The spectral gap from a supersymmetric partner

(a) On the line let W = −(1/2)e^(−2x) − 3e^(−x) + 3 and H₋ = −d²/dx² + W² − W′. Bound the gap Δ above its ground state.
(b) As in (a), with W = −(3/2)e^(−2x) − 3e^(−x) + 3.
(c) As in (a), with W = −2e^(−2x) − 3e^(−x) + 3.

Bounds are rounded outwards (lower ones down, upper ones up). Percentages come from the rounded numbers as printed.

(a) With Q = d/dx + W, H₋ = Q†Q annihilates the normalizable exp(−∫W). QQ† has the same spectrum without that zero, so Δ is the lowest level of H = QQ† = −d²/dx² + V, with V = W² + W′. Put y = e^(−x) > 0, so that y′ = −y and V = y⁴/4 + 3y³ + 7y² − 15y + 9.

The Bakry–Émery bound Δ ≥ inf 2W′ says nothing, as 2W′ = 2y² + 6y gets down to 0.

For real w(x), integrating ‖ψ′ + wψ‖² by parts gives H = A†A + U, with A = d/dx + w and U = V + w′ − w². As A†A ≥ 0, Δ ≥ inf U, and a number lies under U if the difference can be written with no negative term.

With w = ay², U = (1/4 − a²)y⁴ + 3y³ + (7 − 2a)y² − 15y + 9, and inf U is largest near a = −0.500. For w = −y²/2,
  w′ = y² and w² = y⁴/4
  U = 3y³ + 8y² − 15y + 9
  U − 17/5 = 3y³ + 8y² − 15y + 28/5 = (y − 2/3)²(3y + 11) + (y − 5/6)² + 1/60 ≥ 0
so Δ ≥ 17/5 = 3.4.

With w = by + a, U = y⁴/4 + 3y³ + (7 − b²)y² − (2ab + b + 15)y + 9 − a², and inf U is largest near a = 1.95 and b = −3.42. For w = 31/16 − 55y/16,
  w′ = 55y/16 and w² = 3025y²/256 − 1705y/128 + 961/256
  U = y⁴/4 + 3y³ − 1233y²/256 + 225y/128 + 1343/256
  U − 83/16 = (y − 3/4)²(y²/4 + 27y/8 + 5/48) + y²/768 + y/64 ≥ 0
so Δ ≥ 83/16 > 5.187.

No orthogonality is needed for an upper bound on the partner. Take ψ = φ = y² e^(−15y/4), so that ψ′/φ = 15y/4 − 2. Averaging over the normalized φ², ⟨yⁿ⁺¹⟩/⟨yⁿ⟩ = 2(n + 4)/15, so ⟨y⟩ = 8/15, ⟨y²⟩ = 16/45, ⟨y³⟩ = 64/225 and ⟨y⁴⟩ = 896/3375. Then
  kinetic = ⟨225y²/16 − 15y + 4⟩ = 5 − 8 + 4 = 1
  potential = ⟨y⁴/4 + 3y³ + 7y² − 15y + 9⟩ = 224/3375 + 64/75 + 112/45 − 8 + 9 = 14879/3375
and Δ ≤ 1 + 14879/3375 = 18254/3375 < 5.409.

So 5.187 ≤ Δ ≤ 5.409, a gap of 4.1% of Δ itself. Numerically (uncertified) Δ ≈ 5.4024. On the same scale the lower bounds 3.400 and 5.187 miss it by 37% and 4.0%, and the upper by 0.12%.

(b) Put y = e^(−x) > 0, so that y′ = −y and V = 9y⁴/4 + 9y³ + 3y² − 15y + 9.

The Bakry–Émery bound Δ ≥ inf 2W′ says nothing, as 2W′ = 6y² + 6y gets down to 0.

With w = ay², U = (9/4 − a²)y⁴ + 9y³ + (3 − 2a)y² − 15y + 9, and inf U is largest near a = −1.50. For w = −y²,
  w′ = 2y² and w² = y⁴
  U = 5y⁴/4 + 9y³ + 5y² − 15y + 9
  U − 19/5 = 5y⁴/4 + 9y³ + 5y² − 15y + 26/5 = (y − 1/2)²(5y²/4 + 41y/4 + 59/16) + (45/4)(y − 37/60)² ≥ 0
so Δ ≥ 19/5 = 3.8.

With w = by + a, U = 9y⁴/4 + 9y³ + (3 − b²)y² − (2ab + b + 15)y + 9 − a², and inf U is largest near a = 1.88 and b = −4.01. For w = 15/8 − 4y,
  w′ = 4y and w² = 16y² − 15y + 225/64
  U = 9y⁴/4 + 9y³ − 13y² + 4y + 351/64
  U − 27/5 = 9y⁴/4 + 9y³ − 13y² + 4y + 27/320 = (y − 3/5)²(9y²/4 + 117y/10 + 23/100) + 8y/125 + 63/40000 ≥ 0
so Δ ≥ 27/5 = 5.4.

Take ψ = φ = y² e^(−9y/2), so that ψ′/φ = 9y/2 − 2. Averaging over the normalized φ², ⟨yⁿ⁺¹⟩/⟨yⁿ⟩ = (n + 4)/9, so ⟨y⟩ = 4/9, ⟨y²⟩ = 20/81, ⟨y³⟩ = 40/243 and ⟨y⁴⟩ = 280/2187. Then
  kinetic = ⟨81y²/4 − 18y + 4⟩ = 5 − 8 + 4 = 1
  potential = ⟨9y⁴/4 + 9y³ + 3y² − 15y + 9⟩ = 70/243 + 40/27 + 20/27 − 20/3 + 9 = 1177/243
and Δ ≤ 1 + 1177/243 = 1420/243 < 5.844.

So 5.400 ≤ Δ ≤ 5.844, a gap of 7.6% of Δ itself. Numerically (uncertified) Δ ≈ 5.8233. On the same scale the lower bounds 3.800 and 5.400 miss it by 35% and 7.3%, and the upper by 0.36%.

(c) Put y = e^(−x) > 0, so that y′ = −y and V = 4y⁴ + 12y³ + y² − 15y + 9.

The Bakry–Émery bound Δ ≥ inf 2W′ says nothing, as 2W′ = 8y² + 6y gets down to 0.

With w = ay², U = (4 − a²)y⁴ + 12y³ + (1 − 2a)y² − 15y + 9, and inf U is largest near a = −2.00. For w = −2y²,
  w′ = 4y² and w² = 4y⁴
  U = 12y³ + 5y² − 15y + 9
  U − 21/5 = 12y³ + 5y² − 15y + 24/5 = (y − 1/2)²(12y + 12) + 5(y − 3/5)² ≥ 0
so Δ ≥ 21/5 = 4.2.

With w = by + a, U = 4y⁴ + 12y³ + (1 − b²)y² − (2ab + b + 15)y + 9 − a², and inf U is largest near a = 1.86 and b = −4.25. For w = 11/6 − 25y/6,
  w′ = 25y/6 and w² = 625y²/36 − 275y/18 + 121/36
  U = 4y⁴ + 12y³ − 589y²/36 + 40y/9 + 203/36
  U − 87/16 = 4y⁴ + 12y³ − 589y²/36 + 40y/9 + 29/144 = y(y − 11/20)²(4y + 82/5) + (211/450)(y − 5/8)² + 313y/4500 + 7/384 ≥ 0
so Δ ≥ 87/16 > 5.437.

Take ψ = φ = y² e^(−5y), so that ψ′/φ = 5y − 2. Averaging over the normalized φ², ⟨yⁿ⁺¹⟩/⟨yⁿ⟩ = (n + 4)/10, so ⟨y⟩ = 2/5, ⟨y²⟩ = 1/5, ⟨y³⟩ = 3/25 and ⟨y⁴⟩ = 21/250. Then
  kinetic = ⟨25y² − 20y + 4⟩ = 5 − 8 + 4 = 1
  potential = ⟨4y⁴ + 12y³ + y² − 15y + 9⟩ = 42/125 + 36/25 + 1/5 − 6 + 9 = 622/125
and Δ ≤ 1 + 622/125 = 747/125 = 5.976.

So 5.437 ≤ Δ ≤ 5.976, a gap of 9.0% of Δ itself. Numerically (uncertified) Δ ≈ 5.9581. On the same scale the lower bounds 4.200 and 5.437 miss it by 30% and 8.7%, and the upper by 0.30%.